Error bounds on the C2–C3 spin correlation in 2-chloroaniline

2-Chloroaniline, C₆H₆ClN, is the planar ring C(NH₂)–C(Cl)–CH–CH–CH–CH, numbered 1 to 6 in that order, with N7 on C1 and Cl8 on C2. The ring atoms lie on a circle in the yz plane, with z pointing from its centre to C1 and numbers increasing from +z towards +y, and outside bonds are radial (120° angles within substituents). It has C1–C2 = 1.41, C2–C3 = 1.39, C3–C4 = 1.40, C4–C5 = 1.40, C5–C6 = 1.39, C6–C1 = 1.41, C1–N7 = 1.37, C2–Cl8 = 1.75, N–H = 1.01 and C–H = 1.09 Å. Ĥ is the Coulomb Hamiltonian of 10 π electrons (56 more are frozen) in 8 orbitals: π₁² π₂² π₃² π₄² π₅² of Hartree–Fock (RHF) in cc-pVDZ, and the 3 virtual π combinations closest to the STO-3G space. Its rounded integrals define a finite-basis problem, not the continuum one. Energies are in mEh, with totals counted from E(RHF) = −744.674 Eh. The Fock levels are π₁ −560 (23% on C1), π₂ −477 (61% on Cl8), π₃ −447 (29% on N7), π₄ −337 (26% on C6), π₅ −288 (27% on C4), π₆ 229 (28% on C5), π₇ 249 (36% on C1) and π₈ 460. Percentages are uncertified weights of orbitals on atoms and, below, of vectors in excitations i → a of the RHF determinant (only the largest are listed).

ψ is the lowest of 1176 ¹A′ states (in Cs), and A is the C2–C3 spin correlation, the scalar product of the π spins on the two atoms. Operators are projected on these states. Atomic orbitals are the valence STO-3G functions, projected on the active orbitals and Löwdin-orthogonalized. Enclose ⟨A⟩ in ψ from the means E, a and standard deviations σ, Δ of Ĥ, A in trial states φ: configuration interaction truncated by excitation rank. A sharp floor under the second level may be used. Bounds are rounded outwards. Widths are taken from the printed bounds; other table entries, intermediate steps and diagnostics use unrounded values.

As an exception, ratios quoted in the text come from the printed numbers. Bounds on sin θ and the margin after ± are rounded up, and the worst-case cos θ down.

On the ¹A′ states, verified factorizations give A₋ = −0.75 ≤ A ≤ A₊ = 0.25. The determinant's Δ² = 0.331² is 8.5% π₁ π₄ → π₆ π₈, 8.0% π₅ → π₆ and 7.2% π₁ π₄ → π₆², and its σ² = 226² is 13% π₄ π₅ → π₆ π₇, 10% π₄² → π₆² and 8.2% π₅² → π₇². The second ¹A′ level (49% π₅ → π₆), rounded down, is β = 172. A verified Cholesky factorization of Ĥ − β plus a rank-one term proves that only ψ lies below it (this step needs the whole matrix, and is not timed below).

Write ψ = φ cos θ + χ sin θ, with χ ⊥ φ. Any admixture of levels above β adds to the spread of φ's energy, so (Temple, Eckart) tan θ ≤ σ/(β − E), which for CISD is 72.36/(172 + 60.7): at worst, sin θ = 0.2970 and cos θ = 0.9548. If B ⪰ 0 has mean b in φ, Cauchy–Schwarz gives ⟨B⟩ ≥ ⟨ψ|B|φ⟩²/b ≥ (b cos θ − Δ sin θ)²/b for a positive bracket (Weinhold). Here a = −0.227 and Δ = 0.3771. For B = A + 0.75 the bracket is 0.523×0.9548 − 0.3771×0.2970 = 0.387, so ⟨A⟩ ≥ −0.75 + 0.387²/0.523 ≈ −0.47. For B = 0.25 − A the bracket is 0.477×0.9548 − 0.3771×0.2970 = 0.343, so ⟨A⟩ ≤ 0.25 − 0.343²/0.477 ≈ 0.01. Without Δ, the bound a ± (A₊ − A₋) sin θ = −0.227 ± 0.297 is 1.2 times as wide.

The same steps for each trial state, with the milliseconds taken to find it, give:
φ | dimension | ms | E | σ | a | Δ | sin θ ≤ | lower | upper
RHF | 1 | <0.1 | 0.0 | 226 | −0.164 | 0.331 | 0.797 | −0.74 | A₊
CISD | 136 | 2 | −60.7 | 72.4 | −0.227 | 0.377 | 0.297 | −0.47 | 0.01
CISDT | 466 | 11 | −61.7 | 64.7 | −0.229 | 0.378 | 0.267 | −0.45 | −0.02
CISDTQ | 901 | 71 | −64.5 | 8.81 | −0.235 | 0.383 | 0.0373 | −0.265 | −0.206
CISDTQ5 | 1126 | 140 | −64.5 | 8.04 | −0.235 | 0.383 | 0.0340 | −0.262 | −0.209

The RHF value, −0.1639, is first excluded by CISDTQ, and CISDTQ5 proves that correlation in this space lowers ⟨A⟩ by 0.045 to 0.099. ⟨A⟩ is negative, as CISDT is the first to prove. The width at CISDTQ5 is 74% of 0.0715, the distance from RHF's −0.1639 to the uncertified true −0.2354.

Diagonalization (uncertified) gives E₀ = −64.52 and ⟨A⟩ = −0.2354, and locates the slack. For some of the trial states, the table compares the bound on sin θ that an exact E₀ would allow with the true value, and then shows what the error χ is made of and how much it changes ⟨A⟩:
φ | E − E₀ | Eckart's √((E − E₀)/(β − E₀)) | true sin θ | χ | unsigned cosine of χ and (A − a)φ | linear term, sin 2θ ⟨χ, Aφ⟩ | ⟨A⟩ − a
CISD | 3.8 | 0.13 | 0.057 | 59% quadruples | 0.18 | −0.0077 | −0.0079
CISDT | 2.8 | 0.11 | 0.046 | 90% quadruples | 0.18 | −0.0063 | −0.0064
CISDTQ | 0.031 | 0.012 | 0.0036 | 76% 6-fold excitations | 0.040 | −0.00011 | −0.00011
CISDTQ5 | 0.025 | 0.011 | 0.0032 | 98% 6-fold excitations | 0.038 | −9.2×10⁻⁵ | −9.1×10⁻⁵

At CISDT, the bound on sin θ is 5.8 times the truth: it allows for an error only 237 above E₀, while the root-mean-square excitation is 1400. For CISDT, (A − a)φ is 63% doubles and χ mainly quadruples, and taking the two as parallel overstates the linear term 5.6-fold.

With CISDTQ5's sin θ ≤ 0.0340, the same quantity at some other places is bounded too:
place | range | RHF | a | Δ | lower | upper
C1–C2 | [−0.75, 0.25] | −0.134 | −0.195 | 0.370 | −0.221 | −0.169
C3–C4 | [−0.75, 0.25] | −0.166 | −0.241 | 0.386 | −0.268 | −0.214
C4–C5 | [−0.75, 0.25] | −0.158 | −0.230 | 0.385 | −0.257 | −0.204
C5–C6 | [−0.75, 0.25] | −0.176 | −0.252 | 0.387 | −0.279 | −0.225
C6–C1 | [−0.75, 0.25] | −0.136 | −0.197 | 0.373 | −0.223 | −0.171
C1–N7 | [−0.75, 0.25] | −0.063 | −0.059 | 0.203 | −0.074 | −0.045
C2–Cl8 | [−0.75, 0.25] | −0.01 | −0.008 | 0.0796 | −0.015 | −0.002

This proves the order {C5–C6, C3–C4, C2–C3, C4–C5, C6–C1, C1–C2} < C1–N7 < C2–Cl8.